Density-matrix bounds for 1,4-azaborine (C₄H₆BN) as its C1–H2 and C4–H6 bonds stretch, (10e, 10o)

The model geometry is planar C2v, with these bond lengths in Å: B–C1, B–C4 1.52; C1–C2, C3–C4 1.35; C2–N, C3–N 1.36; B–H1 1.17; C1–H2, C4–H6 1.08; C2–H3, C3–H5 1.08; N–H4 1.01. Angles: C4–B–C1 113°, C2–C1–B 120°, H2–C1–B 124°, H3–C2–C1 124°. From there C1–H2 and C4–H6 are set to r = 0.9, 1.08, 1.3, 1.6, 1.8, 2.2 and 2.7 Å, the pieces moving rigidly. At each point H is the Coulomb Hamiltonian of 10 electrons in the 10 natural orbitals of a ¹A₁ CASSCF/6-31G solution, with 16 inner orbitals (10 a₁, 6 b₂) kept full. This finite model is defined by its integrals in double precision, and its lower bounds say nothing about the continuum.

Orbitals at 1.08 Å (C2v labels; main atomic weights):
1 (a₁): σ(C1–H2, C4–H6); H2/H6 1s 43%, C1/C4 2p 41%
2 (b₂): σ(C1–H2, C4–H6); H2/H6 1s 45%, C1/C4 2p 42%
3 (b₁): π(C–N); N 2p 68%, C2/C3 2p 30%
4 (b₁): π(B–C, C–C); C1/C4 2p 58%, B 2p 20%
5 (a₂): π(C–C); C2/C3 2p 57%, C1/C4 2p 43%
6 (a₂): π*(C–C); C1/C4 2p 57%, C2/C3 2p 43%
7 (b₁): π*(C–C, C–N); C2/C3 2p 58%, N 2p 20%
8 (a₁): σ*(C1–H2, C4–H6); H2/H6 1s 55%, C1/C4 2p 25%
9 (b₂): σ*(C1–H2, C4–H6); H2/H6 1s 53%, C1/C4 2p 30%
10 (b₁): π*(B–C); B 2p 59%, C1/C4 2p 22%, non-valence 18%

E(r) is H's lowest singlet eigenvalue, in millihartree (mEh) from −234.010 hartree. The correlation energy will mean its depth below the restricted Hartree–Fock solution of H that is reached from Φ, the closed-shell determinant of these orbitals with most weight in that state. How do the lower bounds hold up along this path, and do MP2 or coupled cluster fall below them?

Energy bounds are rounded outwards (lower ones down, upper ones up), and MP2, CCSD and CCSD(T) energies towards E. The bounds' gaps, and the percentages that follow, come from the printed numbers.

⟨H⟩ is linear in the one- and two-electron density matrices (the moments), so its minimum under conditions that every state obeys is a lower bound, here certified in interval arithmetic. The minimizing moments are called the optimum. With annihilators a, occupations n = a†a and their total N, ⟨B†B⟩ ≥ 0 for any linear combination B of monomials aa (D), a†a† (Q) or a†a (G). For aaa (T1) or a†aa (T2), the three-electron terms cancel in ⟨B†B + BB†⟩ ≥ 0. The moments are spin-invariant, and obey the sum rules ⟨X(N − 10)⟩ = ⟨XS_z⟩ = 0 for X = 1 or a†a.

Full CI gives the trial state Ψ (¹A₁), which is numerically exact, so the gaps below are the lower bounds' own slack.
r | natural occupations | weight of Φ | correlation energy | E ≤
0.9 Å | 1.99 1.99 1.98 1.94 1.93 0.07 0.06 0.01 0.01 0.01 | 0.92 | 86.7 | −25.180
1.08 Å | 1.98 1.98 1.98 1.94 1.93 0.08 0.06 0.02 0.02 0.01 | 0.91 | 97.0 | −97.455
1.3 Å | 1.98 1.96 1.96 1.94 1.93 0.08 0.06 0.04 0.04 0.02 | 0.89 | 112 | −64.824
1.6 Å | 1.98 1.94 1.93 1.92 1.92 0.09 0.08 0.08 0.06 0.02 | 0.85 | 138 | 28.427
1.8 Å | 1.98 1.94 1.93 1.87 1.86 0.14 0.13 0.08 0.06 0.02 | 0.80 | 160 | 86.955
2.2 Å | 1.98 1.93 1.92 1.72 1.67 0.33 0.27 0.09 0.06 0.02 | 0.66 | 219 | 171.050
2.7 Å | 1.98 1.93 1.92 1.51 1.28 0.72 0.49 0.09 0.06 0.02 | 0.42 | 314 | 217.33

Lower bounds, with each gap as a share of the correlation energy:
r | DQ | DQG | DQG+T1 | DQG+T1+T2
0.9 Å | −1035 (1165%) | −36.36 (13%) | −28.35 (3.7%) | −25.464 (0.33%)
1.08 Å | −1564 (1512%) | −110.01 (13%) | −101.24 (3.9%) | −97.836 (0.39%)
1.3 Å | −1846 (1590%) | −79.13 (13%) | −69.61 (4.3%) | −65.370 (0.49%)
1.6 Å | −1933 (1421%) | 11.55 (12%) | 21.86 (4.8%) | 27.596 (0.60%)
1.8 Å | −1906 (1246%) | 68.10 (12%) | 78.99 (5.0%) | 85.913 (0.65%)
2.2 Å | −1787 (894%) | 147.5 (11%) | 160.36 (4.9%) | 169.617 (0.65%)
2.7 Å | −1660 (598%) | 189.8 (8.8%) | 205.21 (3.9%) | 215.18 (0.68%)
mean seconds | 0.2 | 0.3 | 0.9 | 7.3

Next is the DQG optimum, uncertified. An eigenvalue is the least value of a condition's mean square over B with coefficients of norm 1 (– if above −10⁻⁵). At 2.7 Å another singlet is so close that the optimum may resemble a mixture of states.
r | DQG gap | largest difference from Ψ's occupations | T1 eigenvalue | T2 eigenvalue | gap closed by T1
0.9 Å | 11.18 | 0.012 | −0.0084 | −0.013 | 72%
1.08 Å | 12.555 | 0.012 | −0.0095 | −0.016 | 70%
1.3 Å | 14.306 | 0.013 | −0.011 | −0.021 | 67%
1.6 Å | 16.877 | 0.016 | −0.016 | −0.027 | 61%
1.8 Å | 18.855 | 0.022 | −0.020 | −0.030 | 58%
2.2 Å | 23.55 | 0.054 | −0.027 | −0.041 | 55%
2.7 Å | 27.53 | 0.060 | −0.046 | −0.072 | 56%

At 1.08 Å, Ψ has the leading weights |2222200000⟩ 0.910, |2221111000⟩ 0.017, |2222020000⟩ 0.012 (digits are occupations of that point's natural orbitals, in order). The DQG optimum violates T2, for example on orbitals 3 [π(C–N)], 4 [π(B–C, C–C)], 6 [π*(C–C)] and 7 [π*(C–C, C–N)]. Take B₁ = a†₇↓a₆↑a₃↑, B₂ = a†₆↓a₇↑a₄↑ and B₃ = a†₆↓a₇↑a₃↑, with {B₁†, B₂} = 0 (braces are anticommutators).
rounded mean of | Ψ | DQG
{B₁†, B₁} = n₃↑n₆↑(1−n₇↓) + (1−n₃↑)(1−n₆↑)n₇↓ = n₇↓ + n₃↑n₆↑ − n₃↑n₇↓ − n₆↑n₇↓ | 0.0319 | 0.0309
{B₂†, B₂} = n₄↑(1−n₆↓)n₇↑ + (1−n₄↑)n₆↓(1−n₇↑) | 0.0213 | 0.0156
{B₃†, B₃} = n₃↑(1−n₆↓)n₇↑ + (1−n₃↑)n₆↓(1−n₇↑) | 0.0118 | 0.0052
{B₁†, B₃} = −[n₃↑ + (1−n₃↑)]a†₆↑a†₆↓a₇↓a₇↑ = −a†₆↑a†₆↓a₇↓a₇↑ | −0.0134 | −0.0145
{B₂†, B₃} = [(1−n₆↓)n₇↑ − n₆↓(1−n₇↑)]a†₄↑a₃↑ = −(n₆↓ − n₇↑)a†₄↑a₃↑ | −0.0059 | −0.0087
For B = B₁ + B₂ + 2B₃, the last column gives ⟨B†B + BB†⟩ = 0.0309 + 0.0156 + 4×0.0052 − 4×0.0145 − 4×0.0087 = −0.0255, against 0.0232 in Ψ. Alone, this 3×3 block gives E ≥ −109.74, closing 2.2% of the gap.

That optimum also violates T1, for example on orbitals 3 [π(C–N)], 4 [π(B–C, C–C)], 5 [π(C–C)], 6 [π*(C–C)] and 7 [π*(C–C, C–N)]. Take B₁ = a₆↑a₄↑a₃↑ and B₂ = a₇↑a₅↑a₃↑.
rounded mean of | Ψ | DQG
{B₁†, B₁} = n₃↑n₄↑n₆↑ + (1−n₃↑)(1−n₄↑)(1−n₆↑) = 1 − n₃↑ − n₄↑ − n₆↑ + n₃↑n₄↑ + n₃↑n₆↑ + n₄↑n₆↑ | 0.0196 | 0.0197
{B₂†, B₂} = n₃↑n₅↑n₇↑ + (1−n₃↑)(1−n₅↑)(1−n₇↑) | 0.0104 | 0.0037
{B₁†, B₂} = [n₃↑ + (1−n₃↑)]a†₄↑a†₆↑a₇↑a₅↑ = a†₄↑a†₆↑a₇↑a₅↑ | 0.0123 | 0.0125
In the last column the cross term's size exceeds the Cauchy–Schwarz limit √(0.0197×0.0037) = 0.0085. For B = B₁ − 2B₂, ⟨B†B + BB†⟩ = 0.0197 + 4×0.0037 − 4×0.0125 = −0.0155, against 0.0120 in Ψ. Alone, this 2×2 block gives E ≥ −109.80, closing 1.7% of the gap.

At 2.7 Å, where the DQG gap is largest in mEh, Ψ has the leading weights |2222200000⟩ 0.418, |2221111000⟩ 0.187, |2222020000⟩ 0.171. The DQG optimum violates T1, for example on orbitals 4, 5 [σ(C1–H2, C4–H6)] and 7 [σ*(C1–H2, C4–H6)]. Take B₁ = a₇↑a₅↓a₅↑ and B₂ = a₇↑a₄↓a₄↑.
rounded mean of | Ψ | DQG
{B₁†, B₁} = n₅↑n₅↓n₇↑ + (1−n₅↑)(1−n₅↓)(1−n₇↑) = 1 − n₅↑ − n₅↓ − n₇↑ + n₅↑n₅↓ + n₅↑n₇↑ + n₅↓n₇↑ | 0.258 | 0.237
{B₂†, B₂} = n₄↑n₄↓n₇↑ + (1−n₄↑)(1−n₄↓)(1−n₇↑) | 0.012 | 0.005
{B₁†, B₂} = [n₇↑ + (1−n₇↑)]a†₅↑a†₅↓a₄↓a₄↑ = a†₅↑a†₅↓a₄↓a₄↑ | 0.048 | 0.087
In the last column the cross term's size exceeds the Cauchy–Schwarz limit √(0.237×0.005) = 0.034. For B = B₁ − 2B₂, ⟨B†B + BB†⟩ = 0.237 + 4×0.005 − 4×0.087 = −0.091, against 0.114 in Ψ. Alone, this 2×2 block gives E ≥ 190.0, closing 0.7% of the gap.

That optimum also violates T2, for example on orbitals 4, 5 [σ(C1–H2, C4–H6)] and 7 [σ*(C1–H2, C4–H6)]. Take B₁ = a†₄↓a₇↑a₅↑ and B₂ = a†₅↓a₇↑a₄↑.
rounded mean of | Ψ | DQG
{B₁†, B₁} = (1−n₄↓)n₅↑n₇↑ + n₄↓(1−n₅↑)(1−n₇↑) = n₄↓ − n₄↓n₅↑ − n₄↓n₇↑ + n₅↑n₇↑ | 0.258 | 0.238
{B₂†, B₂} = n₄↑(1−n₅↓)n₇↑ + (1−n₄↑)n₅↓(1−n₇↑) | 0.015 | 0.003
{B₁†, B₂} = −[n₇↑ + (1−n₇↑)]a†₅↑a†₅↓a₄↓a₄↑ = −a†₅↑a†₅↓a₄↓a₄↑ | −0.048 | −0.087
In the last column the cross term's size exceeds the Cauchy–Schwarz limit √(0.238×0.003) = 0.027. For B = B₁ + 2B₂, ⟨B†B + BB†⟩ = 0.238 + 4×0.003 − 4×0.087 = −0.098, against 0.126 in Ψ. Alone, this 2×2 block gives E ≥ 190.0, closing 0.7% of the gap.

MP2, CCSD (iterated from the CISD amplitudes) and CCSD(T) are floating-point values for the same H, on the restricted Hartree–Fock solution that Φ relaxes to. A value below a lower bound is marked with the first rung that shows it. Unmarked values lie above E.
r | HOMO–LUMO gap (hartree) | MP2 | CCSD | CCSD(T)
0.9 Å | 0.54 | 3.3 | −24.54 | −25.030
1.08 Å | 0.54 | −65.4 | −96.69 | −97.275
1.3 Å | 0.54 | −26.6 | −63.91 | −64.61
1.6 Å | 0.54 | 79.1 | 29.58 | 28.71
1.8 Å | 0.51 | 149.1 | 88.32 | 87.28
2.2 Å | 0.39 | 264.2 | 172.92 | 171.218
2.7 Å | 0.25 | 354.7 | 204.6 < DQG+T1 | 200.6 < DQG+T1
CCSD is below this H's exact energy at 2.7 Å, by at least 215.18 − 204.6 = 10.58 mEh (3.4% of the correlation energy). CCSD(T) is below this H's exact energy at 2.7 Å, by at least 215.18 − 200.6 = 14.58 mEh (4.6% of the correlation energy).

One point's lower bound and another's upper bound enclose E(2.7 Å) − E(1.08 Å), which the trial energies put at 314.785.
conditions | at least | at most | width over that
DQG | 189.8 − (−97.455) = 287.255 | 217.33 − (−110.01) = 327.34 | 13%
DQG+T1 | 205.21 − (−97.455) = 302.665 | 217.33 − (−101.24) = 318.57 | 5.1%
DQG+T1+T2 | 215.18 − (−97.455) = 312.635 | 217.33 − (−97.836) = 315.166 | 0.80%
DQG proves that 1.08 Å is the lowest of these points in this orbital space, whereas DQ cannot rule out 0.9 Å, 1.3 Å, 1.6 Å, 1.8 Å, 2.2 Å or 2.7 Å.